Building the Kantorovich potential of three atoms on 10 sites of a square lattice

A finite lattice model has three atoms, at most one per site. The sites are A (1,0), B (0,1), C (1,1), D (2,1), E (3,1), F (0,2), G (1,2), H (1,3), J (0,4), K (1,4):

    A
  B C D E
  F G
    H
  J K

The soft-core pair energy 200/(1 + r⁶/8) is rounded to w = 178, 100, 22, 12, 3, 2, 2, 1, 0, 0, 0 at squared distances r² = 1, 2, 4, 5, 8, 9, 10, 13, 16, 17, 18. The mean occupations are ρ = A 0.1, B 0.1, C 0.2, D 0.5, E 0.3, F 0.1, G 0.4, H 0.5, J 0.4, K 0.4. A plan is a mixture of configurations (lists of occupied sites) with these means, and V is the least mean repulsion of any plan. No quantum state with these occupations has less.

The pair energies are
    B   C   D   E   F   G   H   J   K
A 100 178 100  12  12  22   2   0   0
B     178  22   2 178 100  12   2   2
C         178  22 100 178  22   2   2
D             178  12 100  12   1   2
E                   2  12   3   0   1
F                     178 100  22  12
G                         178  12  22
H                             100 178
J                                 178

Given any potential u on the sites, call a configuration's repulsion minus its sum of u its net energy. If c is the lowest of the 120 net energies, averaging gives V ≥ c + Σ u_i ρ_i. Start from the Hartree potential Σ_{j≠i} w_ij ρ_j, rounded: u = A 110, B 123, C 225, D 150, E 102, F 180, G 222, H 205, J 129, K 172. The lowest is CEH, with c = 47 − 225 − 102 − 205 = −485, so V ≥ −485 + 503.6 = 18.6.

If every lowest configuration has at most k atoms in a set S, but ρ(S) > k, raising u on S by δ gains δ(ρ(S) − k), until a fuller configuration ties. Each step scans many sets for an S with a large gain. It lists the configurations that are lowest, then one that ties with them soonest and its present net energy.
1. S = BJ has ρ = 0.5 but gets none from CEH. CHJ has 1 there, at 124 − 225 − 205 − 129 = −435, so δ = 50. Now u = (110, 173, 225, 150, 102, 180, 222, 205, 179, 172), c = −485, V ≥ 43.6.
2. S = ADEHJK has ρ = 2.2 but gets 2 from CEH, CHJ. DHJ has 3 there, at 113 − 150 − 205 − 179 = −421, so δ = 64. Now u = (174, 173, 225, 214, 166, 180, 222, 269, 243, 236), c = −613, V ≥ 56.4.
3. S = GHK has ρ = 1.3 but gets 1 from CEH, CHJ, DHJ. EGK has 2 there, at 35 − 166 − 222 − 236 = −589, so δ = 24. Now u = (174, 173, 225, 214, 166, 180, 246, 293, 243, 260), c = −637, V ≥ 63.6.
4. S = CDG has ρ = 1.1 but gets 1 from CEH, CHJ, DHJ, EGK. DGK has 2 there, at 124 − 214 − 246 − 260 = −596, so δ = 41. Now u = (174, 173, 266, 255, 166, 180, 287, 293, 243, 260), c = −678, V ≥ 67.7.
5. S = F has ρ = 0.1 but gets none from CEH, CHJ, DGK, DHJ, EGK. DFK has 1 there, at 26 − 255 − 180 − 260 = −669, so δ = 9. Now u = (174, 173, 266, 255, 166, 189, 287, 293, 243, 260), c = −678, V ≥ 68.6.
6. S = ABCDEFGJ has ρ = 2.1 but gets 2 from CEH, CHJ, DFK, DGK, DHJ, EGK. DGJ has 3 there, at 113 − 255 − 287 − 243 = −672, so δ = 6. Now u = (180, 179, 272, 261, 172, 195, 293, 293, 249, 260), c = −690, V ≥ 69.2.
7. S = B has ρ = 0.1 but gets none from CEH, CHJ, DFK, DGJ, DGK, DHJ, EGJ, EGK. BDH has 1 there, at 46 − 179 − 261 − 293 = −687, so δ = 3. Now u = (180, 182, 272, 261, 172, 195, 293, 293, 249, 260), c = −690, V ≥ 69.5.
8. S = A has ρ = 0.1 but gets none from BDH, CEH, CHJ, DFK, DGJ, DGK, DHJ, EGJ, EGK. AGK has 1 there, at 44 − 180 − 293 − 260 = −689, so δ = 1. Now u = (181, 182, 272, 261, 172, 195, 293, 293, 249, 260), c = −690, V ≥ 69.6.

The lowest configurations can now be mixed into ρ, and such a plan attains the bound:
probability | configuration | repulsion | sum of u
0.2 | DHJ | 12 + 1 + 100 = 113 | 803
0.1 | AGK | 22 + 0 + 22 = 44 | 734
0.1 | BDH | 22 + 12 + 12 = 46 | 736
0.1 | CEH | 22 + 22 + 3 = 47 | 737
0.1 | CHJ | 22 + 2 + 100 = 124 | 814
0.1 | DFK | 12 + 2 + 12 = 26 | 716
0.1 | DGK | 100 + 2 + 22 = 124 | 814
0.1 | EGJ | 12 + 0 + 12 = 24 | 714
0.1 | EGK | 12 + 1 + 22 = 35 | 725
Hence V = 0.2·113 + 0.1·44 + 0.1·46 + 0.1·47 + 0.1·124 + 0.1·26 + 0.1·124 + 0.1·24 + 0.1·35 = 69.6, which is 182.13 below the mean field, Σ_{i<j} w_ij ρ_i ρ_j = 251.73. Relative to that 182.13, the gap was 28% initially, 7.2% after step 2, 1.0% after step 4, 0.22% after step 6 and 0.055% after step 7.

Since c doesn't depend on ρ, the same u is a tangent bound for every other density:
charge moved | tangent bound | exact | an optimal plan
0.1 from C to B | 69.6 − 0.1·90 = 60.6 | 60.6 | 0.2 BDH + 0.2 DHJ + 0.2 EGK + 0.1 AGK + 0.1 CHJ + 0.1 DFK + 0.1 EGJ
0.1 from F to H | 69.6 + 0.1·98 = 79.4 | 79.4 | 0.3 DHJ + 0.2 EGK + 0.1 AGK + 0.1 BDH + 0.1 CEH + 0.1 CHJ + 0.1 DGK
0.3 from K to G | 69.6 + 0.3·33 = 79.5 | 117.7 | 0.3 DGJ + 0.1 AGH + 0.1 BDH + 0.1 CEH + 0.1 CGK + 0.1 DFH + 0.1 EGH + 0.1 EGJ
0.5 from D to A | 69.6 − 0.5·80 = 29.6 | 56.4 | 0.3 AGK + 0.2 CHJ + 0.1 AEH + 0.1 AFK + 0.1 AHJ + 0.1 BEH + 0.1 EGJ